Weighted cluster bounds for the attractive Hubbard model on the martini lattice at n = 3/4

Spin-½ electrons move on an infinite two-dimensional lattice with sites A, B, C and D in each cell. Each cell's bonds, with the far end's cell offset in brackets, are of two types:
  α (spokes): A–B, C–A(1,0), D–A(0,1)
  β (triangles): B–C, B–D, C–D
Each site has three bonds.

  H = −Σ_bonds t T_ij + Σ_sites U d_i,

with T_ij = Σ_σ (c†_iσ c_jσ + h.c.), n_i = n_i↑ + n_i↓ and d_i = n_i↑ n_i↓. Here t = 1 and U = −1. There are n = 3/4 electrons per site, or 3 per cell, and e is the ground-state energy per site. How well do clusters of 2 to 8 sites, and stars, bound e from below?

Bounds are rounded outwards (lower ones down, upper ones up), and levels are rounded down unless marked “about”. Unless stated otherwise, gaps and percentages come from the printed numbers.

Single bonds. Sharing each site's terms equally among its bonds writes H − μ Σ n_i, with μ = −3.2, as a sum of two-site operators h.
  α, 3 per cell (1 = A, 2 = B): h = −T_12 − (1/3)(d_1 + d_2) + (16/15)(n_1 + n_2). Its covalent and even ionic singlets form [[32/15, −2], [−2, 1.8]]. With N = 0 to 4 electrons the lowest levels are 0, 1/15, 59/30 − (1/6)√145 ≥ −0.0403, 28/15 and 3.6.
  β, 3 per cell (1 = B, 2 = C): the same h as α.
A cell has ⟨Σ n_i⟩ = 3, so e ≥ [3 × (−0.0403) + 3 × (−0.0403) − 3.2 × 3]/4 ≥ −2.4605.

Stars. Give each site its own terms, with μ = −0.8, and half of each of its bonds. Its neighbours then enter through a single orbital 2, with hopping ½√(Σt²).
  A: Σt² = 3 × 1², so h = −√0.75 T_12 − d_1 + 0.8 n_1, with lowest levels 0, 0.4 − 0.1√91 ≥ −0.5540, −1.2338, 0.7 − 0.2√19 ≥ −0.1718 and 0.6 for N = 0 to 4.
  B, C and D: Σt² = 3 × 1², so h = −√0.75 T_12 − d_1 + 0.8 n_1, with lowest levels 0, 0.4 − 0.1√91 ≥ −0.5540, −1.2338, 0.7 − 0.2√19 ≥ −0.1718 and 0.6 for N = 0 to 4.
So e ≥ [−1.2338 + 3 × (−1.2338) − 0.8 × 3]/4 = −1.8338.

Upper bounds come from trial states. Uncorrelated sites, filled at random so as to minimize just the on-site terms, have energy −0.375. A BCS state (on-site pair amplitudes up to 0.06) gives e ≤ −1.6225. Separate strips holding 17/18 of the bonds, in matrix-product states of bond dimension 50, give e ≤ −1.5436. A gap is the distance from a lower bound to −1.6225, relative to the energy −0.375 + 1.6225 = 1.2475 gained over the uncorrelated sites.

Anderson's clusters. Averaging a ground state over the lattice's symmetries keeps its energy and gives equivalent terms equal means. The equivalent sites are B ~ C ~ D. So if a cluster operator h has the same total coefficient, for each type of term, as one cell of H − μ Σ n_i, then 4e − 3μ = ⟨h⟩, which is at least the lowest level λ of h over all sectors of particle number and Sᶻ. Each bound has its own best μ, and a cluster's means refer to a mixture of the lowest states of h with the right density. The table gives the lower bound on e when each total is shared equally, and when the shares are optimized. Sites are named by position, so B10 is site B of cell (1,0).
row | sites | shape | bonds | largest sector | equal weights | optimized | gap | seconds
(a) | A00 B00 C00 | path | 1α 1β | 9 | −2.2944 | −2.2303 | 49% | <0.1
(b) | A00 B00 C00 D00 | triangle, one dangling site | 1α 3β | 36 | −2.1055 | −1.8856 | 21% | <0.1
(c) | A00 B00 C00 D00 A01 | triangle, two dangling sites | 2α 3β | 100 | −2.0003 | −1.8285 | 17% | 0.1
(d) | A00 B00 C00 D00 A01 A10 | triangle, three dangling sites | 3α 3β | 400 | −1.7902 | −1.7902 | 13% | 0.1
(e) | B00 C00 D00 A01 B01 C01 D01 | two triangles | 2α 6β | 1225 | −1.9170 | −1.7884 | 13% | 0.7
(f) | A00 B00 C00 D00 A01 B01 A10 | triangle, four dangling sites | 4α 3β | 1225 | −1.8598 | −1.7766 | 12% | 0.8
(g) | B01 C01 D01 B10 C10 D10 A11 B11 | two triangles, one dangling site | 3α 6β | 4900 | −1.8889 | −1.7584 | 11% | 3
(h) | A01 B01 C01 D01 A02 D10 A11 B11 | triangle, five dangling sites | 5α 3β | 4900 | −1.8454 | −1.7410 | 9.5% | 3
With equal weights (e), (f), (g) and (h) each lose to some smaller cluster. Optimized, (e) with 7 sites beats every equal-weight row. At equal size, optimized (f) beats (e) and (h) beats (g) despite having fewer bonds.

Number the sites as listed, from 1. Row (a) has bonds α 12, β 23. Its optimized weights, at μ = −0.79, round to
  h = −3 T_12 − 3 T_23 − d_1 − 3.54 d_2 + 0.54 d_3 + 0.79 n_1 + 2.98 n_2 − 0.61 n_3.
With 0, 1, 2, … electrons the lowest levels are about 0.00, −3.05, −6.551, −6.48, −6.553, −1.58, 2.32. The proved minimum gives e ≥ [−6.5532 − 0.79 × 3]/4 = −2.2308. A separate certificate, not shown, has less rounded coefficients, and its own minimum over all particle numbers gives −2.2303.

Row (b) has bonds α 12, β 23 24 34. Its optimized weights, at μ = −1.12, round to
  h = −3 T_12 − 2.84(T_23 + T_24)/2 − 0.16 T_34 − d_1 − 3 d_2 + 1.12 n_1 + 3.67 n_2 − 0.31(n_3 + n_4)/2.
The levels are about 0.00, −1.89, −4.182, −4.177, −4.185, −4.180, −4.175, 1.00, 4.96. The proved minimum gives e ≥ [−4.1853 − 1.12 × 3]/4 ≥ −1.8864. A separate certificate with less rounded coefficients gives −1.8856.

Row (c) has bonds α 12 45, β 23 24 34. Its optimized weights, at μ = −1.57, round to
  h = −3(T_12 + T_45)/2 − 1.15(T_23 + T_34)/2 − 1.85 T_24 − (d_1 + d_5)/2 − 3.17(d_2 + d_4)/2 + 0.17 d_3 + 1.57(n_1 + n_5)/2 + 4.9(n_2 + n_4)/2 − 0.19 n_3.
The levels are about 0.00, −1.19, −2.608, −2.567, −2.605, −2.600, −2.53, −0.61, 1.08, 5.13, 8.56. The proved minimum gives e ≥ [−2.6085 − 1.57 × 3]/4 ≥ −1.8297. A separate certificate with less rounded coefficients gives −1.8285.

Row (h) has bonds α 12 37 45 67 78, β 23 24 34. In its certificate, at μ = −1.16, h is the sum over rows of the coefficient times the average of the operators.
operators | equal share | mean at equal shares (uncertified) | optimized coefficient, rounded
T_ij on α bonds, total −3:
  T_12, T_45 | 2/5 | 1.12 | −1.17
  T_37 | 1/5 | 0.66 | −1.21
  T_67, T_78 | 2/5 | 1.29 | −0.62
T_ij on β bonds, total −3:
  T_23, T_34 | 2/3 | 1.16 | −2.09
  T_24 | 1/3 | 1.01 | −0.91
d_i on A, total −1:
  d_1, d_5 | 2/3 | 0.39 | −0.05
  d_7 | 1/3 | 0.32 | −0.95
d_i on B, C and D, total −3:
  d_2, d_4 | 2/5 | 0.19 | −1.8
  d_3 | 1/5 | 0.13 | −1.2
  d_6, d_8 | 2/5 | 0.07 | 0
n_i on A, total 1.16:
  n_1, n_5 | 2/3 | 1.10 | 0.42
  n_7 | 1/3 | 1.10 | 0.74
n_i on B, C and D, total 3.48:
  n_2, n_4 | 2/5 | 0.83 | 2.15
  n_3 | 1/5 | 0.68 | 1.33
  n_6, n_8 | 2/5 | 0.41 | 0
The levels are about 0.00, −1.27, −2.82, −3.11, −3.483, −3.483, −3.484, −3.484, −3.484, −3.33, −3.20, −2.60, −2.08, −0.30, 1.15, 3.46, 5.28. The proved minimum gives e ≥ [−3.4839 − 1.16 × 3]/4 ≥ −1.7410. Equal weights let ⟨T_67⟩ exceed ⟨T_37⟩ by 0.63, and the optimum brings both to about 1.09.

Reweighting (h) gains 0.1044, or 47% of its gap at equal weights. By the unrounded bounds of separate runs, reweighting only T_ij gives 27% of that gain, only n_i gives 27% and only d_i gives 9%. Reweighting all but T_ij gives 45%, all but n_i gives 36% and all but d_i gives 72%.

The gap 0.1185 of (h) splits among the terms of H by the difference of their uncertified means:
term | coefficient per site | mean in the bound | in the best trial state | part of the gap
T_ij on α bonds | −0.75 | 1.095 | 0.938 | 0.118
T_ij on β bonds | −0.75 | 1.003 | 1.034 | −0.023
d_i on A | −0.25 | 0.253 | 0.198 | 0.014
d_i on B, C and D | −0.75 | 0.139 | 0.126 | 0.010

Result: −1.7410 ≤ e ≤ −1.6225, a gap of 9.5%. The lower bound comes from row (h), as worked above.